Frustration among ten commuting Pauli strings on five qubits

Each site has a spin ½ with Pauli matrices X, Y, Z, and a string is a product of these. Using the relations among its commuting terms, find the lowest eigenvalue E₀ of
  (a) H = 2Y₁X₂ − 2Y₄Y₅ − 5Z₁Y₂Z₃ + 4X₂X₃Y₅ − 4Z₃X₄X₅ − 5Z₃Z₄Z₅ − 2X₁Y₂Y₃Y₄ − 4X₁Z₂X₄X₅ − 3X₁Z₂Z₄Z₅ − 5Y₁Y₃Z₄X₅
  (b) H = −2Y₁Y₂ − 2Y₄Y₅ + Z₁X₂X₃ + Y₁Z₃Y₄ + Y₁Z₃Y₅ − Y₂Z₃Y₄ − 3Y₂Z₃Y₅ − 3X₃Z₄Z₅ + Z₁Z₂Y₃Y₄ − 3Y₂Y₃Z₄X₅
  (c) H = −2Y₁X₂ − 2Y₄Y₅ + 2Z₁Z₂Z₃ + 2Y₁X₃Y₅ + X₂X₃Y₄ + 2X₂X₃Y₅ + 2Z₃X₄Z₅ − Z₃Z₄X₅ + 2Y₁X₂Y₄Y₅ − 2Z₁Z₂Z₄X₅
  (d) H = −2Y₁Y₂ − 2Y₄Y₅ − Z₁Z₂Z₃ − 2Y₁Y₃Y₄ + 3Y₁Y₃Y₅ − 2Y₂Y₃Y₅ − 3Z₃X₄X₅ − 3Z₃Z₄Z₅ + Y₁Y₂Y₄Y₅ − 2Y₂X₃X₄Z₅

(a) Give each string the sign that H favours: g₁ = −Y₁X₂, g₂ = Y₄Y₅, g₃ = Z₁Y₂Z₃, g₄ = −X₂X₃Y₅, g₅ = Z₃X₄X₅, g₆ = Z₃Z₄Z₅, g₇ = X₁Y₂Y₃Y₄, g₈ = X₁Z₂X₄X₅, g₉ = X₁Z₂Z₄Z₅, g₁₀ = Y₁Y₃Z₄X₅. With the projectors uₖ = (1 − gₖ)/2,
  H = −36 + 4u₁ + 4u₂ + 10u₃ + 8u₄ + 8u₅ + 10u₆ + 4u₇ + 8u₈ + 6u₉ + 10u₁₀.

Where a product is −1, at least one factor is −1. Among the frustrated products are
  g₂g₈g₉ = (−X₁Z₂Z₄Z₅)(X₁Z₂Z₄Z₅) = −1, so u₂ + u₈ + u₉ ≥ 1
  g₄g₅g₇g₉ = (X₂Y₃X₄Z₅)(X₁Y₂Y₃Y₄)(X₁Z₂Z₄Z₅) = (−X₁Z₂Z₄Z₅)(X₁Z₂Z₄Z₅) = −1, so u₄ + u₅ + u₇ + u₉ ≥ 1
  g₄g₆g₇g₈ = (−X₂Y₃Z₄X₅)(X₁Y₂Y₃Y₄)(X₁Z₂X₄X₅) = (−X₁Z₂X₄X₅)(X₁Z₂X₄X₅) = −1, so u₄ + u₆ + u₇ + u₈ ≥ 1
With weights 4, 2 and 2 they add up to 4u₂ + 4u₄ + 2u₅ + 2u₆ + 4u₇ + 6u₈ + 6u₉ ≥ 8. No coefficient exceeds H's, so E₀ ≥ −36 + 8 = −28.

The strings g₁, g₂, g₃, g₄ and g₅ are independent, so some state has g₁ = g₃ = g₄ = g₅ = 1, g₂ = −1. In it
  g₆ = −g₂g₅ = 1
  g₇ = g₁g₂g₃g₄ = −1
  g₈ = g₁g₃g₅ = 1
  g₉ = −g₁g₂g₃g₅ = 1
  g₁₀ = −g₁g₂g₄g₅ = 1
It pays for g₂ and g₇, and has energy −36 + 4 + 4 = −28. The bounds meet, so E₀ = −28.

(b) Let g₁ = Y₁Y₂, g₂ = Y₄Y₅, g₃ = −Z₁X₂X₃, g₄ = −Y₁Z₃Y₄, g₅ = −Y₁Z₃Y₅, g₆ = Y₂Z₃Y₄, g₇ = Y₂Z₃Y₅, g₈ = X₃Z₄Z₅, g₉ = −Z₁Z₂Y₃Y₄, g₁₀ = Y₂Y₃Z₄X₅. Then
  H = −18 + 4u₁ + 4u₂ + 2u₃ + 2u₄ + 2u₅ + 2u₆ + 6u₇ + 6u₈ + 2u₉ + 6u₁₀.

Among the frustrated products are
  g₇g₈g₁₀ = (−Y₂Y₃Z₄X₅)(Y₂Y₃Z₄X₅) = −1, so u₇ + u₈ + u₁₀ ≥ 1
  g₁g₂g₅g₆ = (Y₁Y₂Y₄Y₅)(−Y₁Z₃Y₅)(Y₂Z₃Y₄) = (−Y₂Z₃Y₄)(Y₂Z₃Y₄) = −1, so u₁ + u₂ + u₅ + u₆ ≥ 1
  g₁g₃g₄g₉ = (−X₁Z₂X₃)(−Y₁Z₃Y₄)(−Z₁Z₂Y₃Y₄) = (Z₁Z₂Y₃Y₄)(−Z₁Z₂Y₃Y₄) = −1, so u₁ + u₃ + u₄ + u₉ ≥ 1
With weights 6, 2 and 2 they add up to 4u₁ + 2u₂ + 2u₃ + 2u₄ + 2u₅ + 2u₆ + 6u₇ + 6u₈ + 2u₉ + 6u₁₀ ≥ 10, so E₀ ≥ −18 + 10 = −8.

The strings g₁, g₂, g₃, g₄ and g₈ are independent, so some state has g₁ = g₂ = g₃ = g₄ = g₈ = 1. In it
  g₅ = g₂g₄ = 1
  g₆ = −g₁g₄ = −1
  g₇ = −g₁g₂g₄ = −1
  g₉ = −g₁g₃g₄ = −1
  g₁₀ = g₁g₂g₄g₈ = 1
It pays for g₆, g₇ and g₉, and has energy −18 + 2 + 6 + 2 = −8. The bounds meet, so E₀ = −8.

(c) Let g₁ = Y₁X₂, g₂ = Y₄Y₅, g₃ = −Z₁Z₂Z₃, g₄ = −Y₁X₃Y₅, g₅ = −X₂X₃Y₄, g₆ = −X₂X₃Y₅, g₇ = −Z₃X₄Z₅, g₈ = Z₃Z₄X₅, g₉ = −Y₁X₂Y₄Y₅, g₁₀ = Z₁Z₂Z₄X₅. Then
  H = −18 + 4u₁ + 4u₂ + 4u₃ + 4u₄ + 2u₅ + 4u₆ + 4u₇ + 2u₈ + 4u₉ + 4u₁₀.

Among the frustrated products are
  g₁g₂g₉ = (Y₁X₂Y₄Y₅)(−Y₁X₂Y₄Y₅) = −1, so u₁ + u₂ + u₉ ≥ 1
  g₃g₈g₁₀ = (−Z₁Z₂Z₄X₅)(Z₁Z₂Z₄X₅) = −1, so u₃ + u₈ + u₁₀ ≥ 1
With weights 4 and 2 they add up to 4u₁ + 4u₂ + 2u₃ + 2u₈ + 4u₉ + 2u₁₀ ≥ 6, so E₀ ≥ −18 + 6 = −12.

The strings g₁, g₂, g₃, g₄ and g₇ are independent, so some state has g₁ = g₂ = g₃ = g₄ = g₇ = 1. In it
  g₅ = g₁g₂g₄ = 1
  g₆ = g₁g₄ = 1
  g₈ = −g₂g₇ = −1
  g₉ = −g₁g₂ = −1
  g₁₀ = g₂g₃g₇ = 1
It pays for g₈ and g₉, and has energy −18 + 2 + 4 = −12. The bounds meet, so E₀ = −12.

(d) Let g₁ = Y₁Y₂, g₂ = Y₄Y₅, g₃ = Z₁Z₂Z₃, g₄ = Y₁Y₃Y₄, g₅ = −Y₁Y₃Y₅, g₆ = Y₂Y₃Y₅, g₇ = Z₃X₄X₅, g₈ = Z₃Z₄Z₅, g₉ = −Y₁Y₂Y₄Y₅, g₁₀ = Y₂X₃X₄Z₅. Then
  H = −21 + 4u₁ + 4u₂ + 2u₃ + 4u₄ + 6u₅ + 4u₆ + 6u₇ + 6u₈ + 2u₉ + 4u₁₀.

Among the frustrated products are
  g₁g₅g₆ = (−Y₂Y₃Y₅)(Y₂Y₃Y₅) = −1, so u₁ + u₅ + u₆ ≥ 1
  g₂g₄g₅ = (Y₁Y₃Y₅)(−Y₁Y₃Y₅) = −1, so u₂ + u₄ + u₅ ≥ 1
  g₂g₇g₈ = (−Z₃Z₄Z₅)(Z₃Z₄Z₅) = −1, so u₂ + u₇ + u₈ ≥ 1
  g₄g₇g₉g₁₀ = (Y₁X₃Z₄X₅)(−Y₁Y₂Y₄Y₅)(Y₂X₃X₄Z₅) = (−Y₂X₃X₄Z₅)(Y₂X₃X₄Z₅) = −1, so u₄ + u₇ + u₉ + u₁₀ ≥ 1
With weights 4, 2, 2 and 2 they add up to 4u₁ + 4u₂ + 4u₄ + 6u₅ + 4u₆ + 4u₇ + 2u₈ + 2u₉ + 2u₁₀ ≥ 10, so E₀ ≥ −21 + 10 = −11.

The strings g₁, g₂, g₃, g₄ and g₇ are independent, so some state has g₁ = g₂ = −1, g₃ = g₄ = g₇ = 1. In it
  g₅ = −g₂g₄ = 1
  g₆ = g₁g₂g₄ = 1
  g₈ = −g₂g₇ = 1
  g₉ = −g₁g₂ = −1
  g₁₀ = g₁g₂g₄g₇ = 1
It pays for g₁, g₂ and g₉, and has energy −21 + 4 + 4 + 2 = −11. The bounds meet, so E₀ = −11.